Lower bounds from smaller clusters, for charges (−1, −1, +2, −1) of masses (5, 5, 1.5, 1) in a plane

Four point charges move in a continuous plane, with H = Σ pᵢ²/2mᵢ + Σᵢ<ⱼ qᵢqⱼ/rᵢⱼ and ħ = 1. Particles 1 to 4 have charges −1, −1, +2, −1 and masses 5, 5, 1.5, 1. E is the bottom of the spectrum, at zero total momentum, with identical particles symmetric in space. Labels such as 13 name groups of particles. Bound E by splitting H.

Bounds are rounded outwards (lower ones down, upper ones up). Gaps, and percentages of them, come from the printed numbers.

If H is split into pieces, E is at least the sum of their ground energies. An attraction −g/r with kinetic energy νk²/2, where the momentum k is conjugate to the separation, has the ground energy −2g²/ν. An isolated pair has ν = 1/mᵢ + 1/mⱼ:
attracting pairs | g | ν | energy alone
13, 23 | 2 | 13/15 | −9.231
34 | 2 | 5/3 | −4.8

Drop the repulsions (12, 14, 24) and divide each particle's kinetic energy equally among its attractions. Rounded down, the pairs get ν₁₃ = ν₂₃ = 0.4222; ν₃₄ = 11/9, so E ≥ −2[2 × 4/0.4222 + 4/(11/9)] ≥ −44.443. Better, particle 3 gives 0.5 to 13 and 0.5 to 23. Then ν₁₃ = ν₂₃ = 8/15; ν₃₄ = 1, and E ≥ −2[2 × 4/(8/15) + 4/1] = −38.000.

At zero total momentum p₁ can be eliminated, and any combination Σcₙpₙ with cⱼ − cᵢ = 1 (and c₁ = 0) is conjugate to the separation of i and j. A semidefinite program picks
k₁₃ = 0.537p₂ + p₃ + 0.516p₄, ν₁₃ = 0.693
k₂₃ = −0.537p₂ + 0.463p₃ − 0.021p₄, ν₂₃ = 0.693
k₃₄ = −0.13p₃ + 0.87p₄, ν₃₄ = 1.338
To three decimals, Σνk² is 0.4p₂² + 0.864p₃² + 1.198p₄² + 0.4p₂·p₃ + 0.4p₂·p₄ + 0.399p₃·p₄, and twice the kinetic energy is 0.4p₂² + 0.867p₃² + 1.2p₄² + 0.4p₂·p₃ + 0.4p₂·p₄ + 0.4p₃·p₄. Unrounded, the latter minus the former is positive semidefinite. So E ≥ −2[2 × 4/0.693 + 4/1.338] ≥ −29.068.

A triple can also keep part of a repulsion. Each takes a positive part of the kinetic form, which fixes its three ν (rounded here, with their shares of the isolated values; the rest of each is spent in triples that lack that pair). Its energy is at least inf (hφ)/φ for its Hamiltonian h and any φ > 0 (Barta). Here log φ is a polynomial of 255 terms in compactified distances, and Bernstein expansions verify the infimum. With optimized shares:
123: potential −1.46/r₁₃ − 1.46/r₂₃ + 1/r₁₂, with ν₁₃ = 0.6168 (71%), ν₂₃ = 0.6168 (71%), ν₁₂ = 0.1850 (46%). Its pair 13 alone would have −6.912, and the triple is above −10.0178.
134 (and likewise 234): potential −0.54/r₁₃ − 1/r₃₄ + 1/r₁₄, with ν₁₃ = 0.2275 (26%), ν₃₄ = 0.7667 (46%), ν₁₄ = 0.4070 (34%). Its pair 34 alone would have −2.609, and the triple is above −2.6512.
So E ≥ −10.0178 − 2 × 2.6512 ≥ −15.321.

From above, 200 correlated Gaussians give E ≤ −14.670, in ball arithmetic. Relative to that energy:
pieces | E ≥ | gap | seconds
pairs, equal shares | −44.443 | 203% | –
pairs, tuned shares | −38.000 | 159% | –
pairs, mixed momenta | −29.068 | 98% | 0.02
triples | −15.321 | 4.4% | 100
Thus −15.321 ≤ E ≤ −14.670, from the row for triples. Triples close 95% of the gap that pairs leave.

The rest is uncertified. The triples' own trial energies add up to −15.134, so up to about 29% of their gap comes from bounding them, and the rest from the splitting. With the repulsions dropped, the best triples would give about −28.0. In the Gaussian state the repulsion is 5.16 (12) and 0.618 (14, 24), or 40% of the pairs' gap of 14.398. Each triple's mean in that state exceeds its bound. The last column is the loss, relative to |E|, of the best splitting without that triple and its copies.
triple | mean | excess, over all copies | loss without it
123 | −9.8360 | 0.1818 | 50%
134 (×2) | −2.4171 | 0.4682 | 40%

The relaxations' optimal ⟨1/r⟩, beside the Gaussian state's:
pairs | coupling | pairs' optimum | triples' optimum | Gaussians
12 | +1 | dropped | 4.5 | 5.16
13, 23 | −2 | 11.5 | 8.3 | 8.61
14, 24 | +1 | dropped | 1.1 | 0.309
34 | −2 | 5.98 | 1.8 | 0.332